Bounds on the addition energy of a seven-site cluster with 16 bonds in the Hubbard model

The seven sites have one orbital each, and the 16 bonds are 1–2–…–7, 1–3, 1–4, 1–5, 1–6, 1–7, 2–6, 2–7, 3–6, 4–7 and 5–7. The Hamiltonian is H = −t Σ hᵢⱼ + U Σ nᵢ↑nᵢ↓, where hᵢⱼ = Σσ (c†ᵢσ cⱼσ + h.c.) hops along a bond. Here t = −1 and U = 3, so energies are in units of |t|.

E(N) is the lowest energy of this finite lattice model with N electrons and any spin. We bound Δ = E(6) + E(4) − 2E(5).

Bounds are rounded outwards (lower ones down, upper ones up). Differences and percentages come from the printed numbers.

The one-electron levels are −2.247, −1.650, −1.224, −0.555, 0.212, 0.802 and 4.662, so five free electrons leave an open shell, with one in the orbital at −1.224. Site by site, the frontier orbital is (0.80, 0.10, −0.25, −0.25, 0.10, −0.33, −0.33) at −1.224.

energy | N = 4 | N = 5 | N = 6 | second difference
free electrons | −7.794 | −9.018 | −10.242 | 0.000
least interaction energy | 0 | 0 | 0 | 0
best determinant found (upper bounds) | −6.347 | −6.897 | −6.437 | 1.010
Lanczos vector (upper bounds) | −6.690 | −7.436 | −7.040 | 1.142

The Lanczos vectors have spins 0, 1/2 and 0. To prove Δ > 0, lower bounds on E(4) and E(6) must add up to more than 2×(−7.436) = −14.872. For each N we minimize ⟨H⟩ over moments for which ⟨A†B⟩ is a positive semidefinite matrix and ⟨A†(Σnᵢ − N)⟩ = 0, averaging over the symmetry (2↔5, 3↔4, 6↔7), and verify the dual solution in interval arithmetic. For N = 5 every multiplet has a member with total Sᶻ = ½, so that is fixed too. Rung 0 draws A and B from 1, cᵢσ, nᵢ, nᵢ↑nᵢ↓, cᵢ↑cᵢ↓ and the spins Sᵢ, and each later rung adds a family, all together with adjoints, spin-rotated images and i ↔ j.

rung | added | most moments | seconds | E(4) ≥ | E(5) ≥ | E(6) ≥ | Δ ≥ | Δ ≤
0 | – | 159 | 0.2 | −7.795 | −9.019 | −9.787 | −2.710 | 4.308
1 | nᵢ↓cᵢ↑ on the 7 sites | 225 | 0.2 | −7.217 | −7.886 | −8.003 | −0.348 | 2.042
2 | Sᶻᵢcⱼ↑ + S⁻ᵢcⱼ↓ on the 16 bonds | 986 | 1.8 | −6.873 | −7.569 | −7.382 | 0.617 | 1.408
3 | Sᶻᵢcₖ↑ + S⁻ᵢcₖ↓ on the 5 pairs i, k two bonds apart | 1347 | 3.3 | −6.806 | −7.516 | −7.243 | 0.823 | 1.302
4 | c†ⱼ↓cᵢ↑cᵢ↓ on the 16 bonds | 2567 | 10 | −6.774 | −7.496 | −7.210 | 0.888 | 1.262
5 | nᵢcⱼ↑ on the 16 bonds | 3975 | 34 | −6.733 | −7.466 | −7.159 | 0.980 | 1.202
6 | c†c and cc on all 21 pairs (the D, Q and G conditions) | 4367 | 52 | −6.717 | −7.458 | −7.139 | 1.016 | 1.186

Rung 2 is the first to prove Δ > 0. By the last, five electrons are favoured over both 4 and 6 for every chemical potential between −7.436 + 6.717 = −0.719 and −7.139 + 7.436 = 0.297. Rung 6 shows that the determinants' 1.010 is too low. The last brackets on the three energies are 0.027, 0.022 and 0.099 wide, which makes that on Δ 0.170 wide, or 15% of the trial states' |Δ|.

Rung 4 gives these bounds when it is told less about the sector.

rung 4 with | E(4) ≥ | E(5) ≥ | E(6) ≥ | Δ ≥ | Δ ≤
no condition on Sᶻ | −6.774 | −7.510 | −7.210 | 0.888 | 1.290
only ⟨Σnᵢ⟩ = N | −6.784 | −7.515 | −7.212 | 0.876 | 1.300

These are some of the last rung's uncertified moments, with the symmetry-averaged trial states' in brackets.

moment | N = 4 | N = 5 | N = 6
⟨n₁⟩ | 0.690 (0.674) | 0.810 (0.811) | 1.007 (1.236)
⟨n₂⟩ | 0.576 (0.589) | 0.760 (0.762) | 0.846 (0.791)
⟨n₃⟩ | 0.555 (0.557) | 0.620 (0.619) | 0.796 (0.803)
⟨n₆⟩ | 0.524 (0.517) | 0.716 (0.714) | 0.855 (0.789)
Σ⟨nᵢ↑nᵢ↓⟩ | 0.176 (0.205) | 0.307 (0.323) | 0.571 (0.708)

Around other electron numbers, rung 4 gives:

N | E(N) ≥ | E(N) ≤ | Δ ≥ | trial Δ | Δ ≤
2 | −4.099 | −4.096 | – | – | –
3 | −5.628 | −5.603 | 0.333 | 0.420 | 0.470
4 | −6.774 | −6.690 | 0.256 | 0.341 | 0.509
5 | −7.496 | −7.436 | 0.888 | 1.142 | 1.262
6 | −7.210 | −7.040 | 0.142 | 0.365 | 0.705
7 | −6.442 | −6.279 | 0.138 | 0.404 | 0.730
8 | −5.210 | −5.114 | 0.566 | 0.798 | 0.990
9 | −3.220 | −3.151 | – | – | –